Bounds on the magnetization curve of the spin-1/2 Heisenberg antiferromagnet on the bond-decorated Shastry–Sutherland lattice, J = (1, 2/3, 1/2)

Spins 1/2 sit on the infinite Shastry–Sutherland lattice with an extra site on every bond. Its 2D cell has 14 sites (A1 to A4, B1 to B8, C1, C2), and B6(0,−1) is B6 shifted by (0,−1) cells. Each cell's 20 bonds form three symmetry classes:
class 1, J₁ = 1: A1–B3, A1–B4, A2–B2, A2–B5, A3–B6(0,−1), A3–B8, A4–B1, A4–B7 (making three-site paths)
class 2, J₂ = 2/3: A1–B1, A1–B2, A2–B4(1,0), A2–B6, A3–B5, A3–B7, A4–B3(0,−1), A4–B8(−1,0) (making three-site paths)
class 3, J₃ = 1/2: A1–C1, A2–C2, A3–C1(1,−1), A4–C2 (making three-site paths)
H = Σ J Sᵢ·Sⱼ − h Σ Sᶻᵢ counts each bond once, with ħ = 1. Bound the ground-state energy per site e at every h ≥ 0, and the field h* at which all spins become polarized.

Decimal bounds and ranges are rounded outwards (lower ends down, upper ends up). Gaps and the trial energy's size come from the rounded bounds.

Let c₁, c₂, c₃ be the mean of ⟨S·S⟩ over each class, and m that of ⟨Sᶻ⟩, which by site letter is m = (2/7)m(A) + (4/7)m(B) + (1/7)m(C). Then e = (4/7)c₁ + (8/21)c₂ + (1/7)c₃ − hm. A piece with total spin T has Tᶻ ≤ T, so any rising line under its levels, plotted against T, is an operator inequality in Tᶻ. Averaged over the piece's symmetry copies, it holds for these means in any state. S₁, S₂, … are a piece's spins as listed, and a sum of spins shares its letter with its quantum number.

The bond A1–B3 has levels −3/4, 1/4 at T = 0, 1, so c₁ ≥ max[−3/4, m(A) + m(B) − 3/4].
The bond A1–B1 likewise gives c₂ ≥ max[−3/4, m(A) + m(B) − 3/4].
The bond A1–C1 likewise gives c₃ ≥ max[−3/4, m(A) + m(C) − 3/4].
(a) On the five-arm star {A1, B1, B2, B3, B4, C1}, K = S₂+…+S₆ and T = S₁+K give S₁·K = (1/2)T(T+1) − (1/2)K(K+1) − 3/8. Its lowest level for each T is −3/4, −5/4, −7/4, 5/4 at T = 0, 1, 2, 3, and Tᶻ averages to m(A) + 4m(B) + m(C). So
  2c₁ + 2c₂ + c₃ ≥ max[−7/4, 3m(A) + 12m(B) + 3m(C) − 31/4].
(b) On the two-arm star {A1, B3, B4}, K = S₂+S₃ and T = S₁+K give S₁·K = (1/2)T(T+1) − (1/2)K(K+1) − 3/8. Its lowest level for each T is −1, 1/2 at T = 1/2, 3/2, and Tᶻ averages to m(A) + 2m(B). So
  2c₁ ≥ max[−1, (3/2)m(A) + 3m(B) − 7/4].
(c) On the three-arm star {A1, B1, B2, C1}, K = S₂+S₃+S₄ and T = S₁+K give S₁·K = (1/2)T(T+1) − (1/2)K(K+1) − 3/8. Its lowest level for each T is −3/4, −5/4, 3/4 at T = 0, 1, 2, and Tᶻ averages to m(A) + 2m(B) + m(C). So
  2c₂ + c₃ ≥ max[−5/4, 2m(A) + 4m(B) + 2m(C) − 13/4].
(d) On the four-arm star {A1, B1, B2, B3, B4}, K = S₂+S₃+S₄+S₅ and T = S₁+K give S₁·K = (1/2)T(T+1) − (1/2)K(K+1) − 3/8. Its lowest level for each T is −1, −3/2, 1 at T = 1/2, 3/2, 5/2, and Tᶻ averages to m(A) + 4m(B). So
  2c₁ + 2c₂ ≥ max[−3/2, (5/2)m(A) + 10m(B) − 21/4].

Minimizing e under these, with c₁ ≤ 1/4, c₂ ≤ 1/4, c₃ ≤ 1/4, |m(A)| ≤ 1/2, |m(B)| ≤ 1/2 and |m(C)| ≤ 1/2, gives a broken line:
h | optimal c₁, c₂, c₃ | optimal m(A), m(B), m(C) | e ≥
0 to 1/2 | −1/2, −1/4, −1/4 | −1/2, 1/2, 1/2 | −5/12 − (3/14)h
1/2 to 9/4 | −11/28, −5/14, −1/4 | −3/14, 3/7, 1/2 | −233/588 − (25/98)h
9/4 to 39/14 | −1/3, −5/12, 1/36 | −1/18, 7/18, 1/2 | −29/84 − (5/18)h
above 39/14 | 1/4, 1/4, 1/4 | 1/2, 1/2, 1/2 | 23/84 − (1/2)h
As e is concave in h, and its slope is at least −1/2, only the corners need proof, each by a positive combination of the inequalities:
  h = 0: e = (1/7)(2c₁ + 2c₂ + c₃) + (4/21)c₁ + (2/21)(c₁ + c₂) ≥ −1/4 − 2/21 − 1/14 = −5/12
  h = 1/2: e = (1/14)(−m(C)) + (1/7)(2c₁ + 2c₂ + c₃) + (1/21)(4c₁ − 3m(A) − 6m(B)) + (2/21)(c₁ + c₂) ≥ −1/28 − 1/4 − 1/6 − 1/14 = −11/21
  h = 9/4: e = (1/28)(−m(C)) + (5/42)(4c₁ − 3m(A) − 6m(B)) + (1/7)(2c₂ + c₃ − 2m(A) − 4m(B) − 2m(C)) + (2/21)(c₁ + c₂) ≥ −1/56 − 5/12 − 13/28 − 1/14 = −163/168
  h = 39/14: e = (11/98)(−m(C)) + (10/147)(c₂ − m(A) − m(B)) + (20/147)(4c₁ − 3m(A) − 6m(B)) + (1/7)(2c₂ + c₃ − 2m(A) − 4m(B) − 2m(C)) + (1/147)(4c₁ + 4c₂ − 5m(A) − 20m(B)) ≥ −11/196 − 5/98 − 10/21 − 13/28 − 1/14 = −47/42

Trial states give upper bounds. In the cone state the spins have azimuth 0° at A1, 0° at A2, 0° at A3, 0° at A4, 180° at B1, 180° at B2, 180° at B3, 180° at B4, 180° at B5, 180° at B6, 180° at B7, 180° at B8, 180° at C1, 180° at C2 in every cell, and one polar angle θ. So e ≤ −(23/84) sin²θ + (23/84) cos²θ − (1/2)h cos θ, which is least at cos θ = (21/46)h, up to 1.
State 1 has A1 and A2 down and the rest up: c₁ = 0, c₂ = 0, c₃ = 0 and m = 5/14, so e ≤ −(5/14)h.
State 2 has all spins up: c₁ = 1/4, c₂ = 1/4, c₃ = 1/4 and m = 1/2, so e ≤ 23/84 − (1/2)h.

The pieces are added one at a time below. Gaps are relative to 0.273, the size of the trial energy at h = 0. The last column is what the inequalities allow once e is at most the trial energy, before that is rounded.
h | e ≥ from bonds | with (a) | with (b) | with (c) | with (d) | e ≤ | gap | m over its saturated value
0 | −0.822 | −0.489 | −0.441 | −0.441 | −0.417 | −0.273 (cone) | 53% | ≤ 0.61
0.5 | −0.929 | −0.596 | −0.548 | −0.548 | −0.524 | −0.302 (cone) | 81% | ≤ 0.72
1 | −1.036 | −0.703 | −0.671 | −0.671 | −0.652 | −0.387 (cone) | 97% | ≤ 0.82
1.5 | −1.143 | −0.834 | −0.803 | −0.796 | −0.779 | −0.535 (state 1) | 89% | 0.15 to 0.91
2 | −1.250 | −0.965 | −0.943 | −0.924 | −0.907 | −0.730 (cone) | 65% | 0.31 to 0.99
2.5 | −1.358 | −1.108 | −1.083 | −1.052 | −1.040 | −0.976 (state 2) | 23% | 0.45 to 1.00

Above h = 39/14 the lower bound equals the polarized state's energy, so h* ≤ 39/14. The cone is lower than that state up to h = 46/21. Small tilts εu, with u = 9, 9, 9, 9, −4, −4, −4, −4, −4, −4, −4, −4, −2, −2 on A1, A2, A3, A4, B1, B2, B3, B4, B5, B6, B7, B8, C1, C2, do better. As Σ(uᵢ − uⱼ)² is 1352, 1352 and 484 by class, they change a cell's energy by ε²/2 times hΣSᵢuᵢ² − ΣJSᵢSⱼ(uᵢ − uⱼ)² = 230h − 3743/6, which is negative for h < 3743/1380. So 2.712 ≤ h* ≤ 2.786.